How strongly can electrons and light ions of charge 2 bind?

Electrons of charge −1 and mass 1 neutralize ions of charge 2 and principal masses 10, 10 and 30, in three dimensions, with Coulomb forces, in Hartree units. Both are fermions, whose numbers of flavours (spins and valleys, electrons first) are (2, 2), (4, 4), (6, 4), (8, 8) or (12, 8). We bound e, the least energy per ion over all numbers of particles.

The ratios of lower to upper bounds come from the printed numbers, and are rounded up.

Freeze one species, and let the other, with ν flavours and density ρ, move among them. By the Lieb–Thirring inequality its kinetic energy is at least K∫ρ^(5/3), with K = 0.3(6π²/(1.456ν))^(2/3)/m, where the geometric mean mass m is 1 for electrons and 14.43 for ions. Each step is rounded to the safe side.

Baxter's inequality bounds the whole Coulomb energy by −pΣ1/Dᵢ, Dᵢ being a moving particle's distance to the nearest frozen one, and p = 5 for electrons or 8 for ions. Add and subtract μ for each moving particle. Minimizing over ρ, the well (p/r − μ)₊ around each frozen particle costs at most w/√μ, with w = (π²/2)(0.6/K)^(3/2)p³. So e ≥ −2μ − w/√μ for electrons, and −μ − 2w/√μ for ions.

Flavours | (2, 2) | (4, 4) | (6, 4) | (8, 8) | (12, 8)
electrons move: K | 2.235 | 1.408 | 1.074 | 0.8869 | 0.6769
w | 85.81 | 171.6 | 257.6 | 343.3 | 514.8
best μ | 7.72 | 12.3 | 16.1 | 19.5 | 25.5
e ≥ | −46.4 | −73.6 | −96.4 | −117 | −153
ions move: K | 0.1548 | 0.09757 | 0.09757 | 0.06146 | 0.06146
w | 19281 | 38530 | 38530 | 77069 | 77069
best μ | 719 | 1140 | 1140 | 1810 | 1810
e ≥ | −2158 | −3423 | −3423 | −5434 | −5434

Thomas–Fermi theory keeps the screening. By Teller's theorem its molecules lie above their separate atoms. For an atom of charge z, any screened potential zχ(br)/r with χ(0) = 1 gives E ≥ −1.6π(0.6/K)^(3/2)z^(5/2)I/√b − z²bJ/2, with I = ∫χ^(5/2)dy/√y and J = ∫χ′²dy. The best b turns that into −cz^(7/3)/K.

χ(y) | I, a Beta function | J | c ≤
(1 − y)⁴, cut at 1 | B(1/2, 11) = 0.5405 | 16/7 | 2.309
(1 − y)⁷, cut at 1 | B(1/2, 37/2) = 0.4149 | 49/13 | 2.287
(1 + y)^(−3) | B(1/2, 7) = 0.6820 | 9/7 | 2.225
(1 + y)^(−4) | B(1/2, 19/2) = 0.5827 | 16/9 | 2.232

By the Lieb–Oxford inequality, exchange and correlation gain at most 1.64∫ρ^(4/3). A share x of the kinetic energy caps that at 1.64²/(4xK) for each moving particle (all for unit charge; moving ions have z = 1/2, and 16 times the energy). So e ≥ −a/(1 − x) − s/x, which at best is −(√a + √s)², with the atoms' a = 11.22/K and s = 1.3448/K for electrons, and 14.13/K and 10.7584/K for ions. Finally, split H = (T₁ + θV) + (T₂ + (1 − θ)V) to use both kinetic energies. Bounds −A and −B go with the coupling's square, so e ≥ −θ²A − (1 − θ)²B, or −AB/(A + B) at best.

Flavours | (2, 2) | (4, 4) | (6, 4) | (8, 8) | (12, 8)
electrons move: a | 5.021 | 7.969 | 10.45 | 12.66 | 16.58
s | 0.6018 | 0.9552 | 1.253 | 1.517 | 1.987
e ≥ | −9.10 | −14.5 | −19.0 | −23.0 | −30.1
ions move: a | 91.28 | 144.9 | 144.9 | 230.0 | 230.0
s | 69.50 | 110.3 | 110.3 | 175.1 | 175.1
e ≥ | −321 | −509 | −509 | −807 | −807
electrons' θ, by Teller | 0.97 | 0.97 | 0.96 | 0.97 | 0.96
e ≥, both, by Baxter | −45.5 | −72.1 | −93.8 | −115 | −149
e ≥, both, by Teller | −8.85 | −14.1 | −18.4 | −22.4 | −29.1

From above, distant atoms with two electrons in one spherical 1s orbital and the direction-averaged reduced mass 90/97 give e ≤ −2.642. Fermi seas at ion density n give tn^(2/3) − un^(1/3), or −u²/(4t) at best.

Flavours | (2, 2) | (4, 4) | (6, 4) | (8, 8) | (12, 8)
t, kinetic | 9.315 | 5.868 | 4.508 | 3.697 | 2.840
u, exchange | 4.739 | 3.761 | 3.574 | 2.985 | 2.837
e ≤, seas | −0.602 | −0.602 | −0.708 | −0.602 | −0.708
best lower/best upper | 3.35 | 5.34 | 6.97 | 8.48 | 11.1

So the matter is stable, and its binding is known to within a factor that runs from 3.35 to 11.1.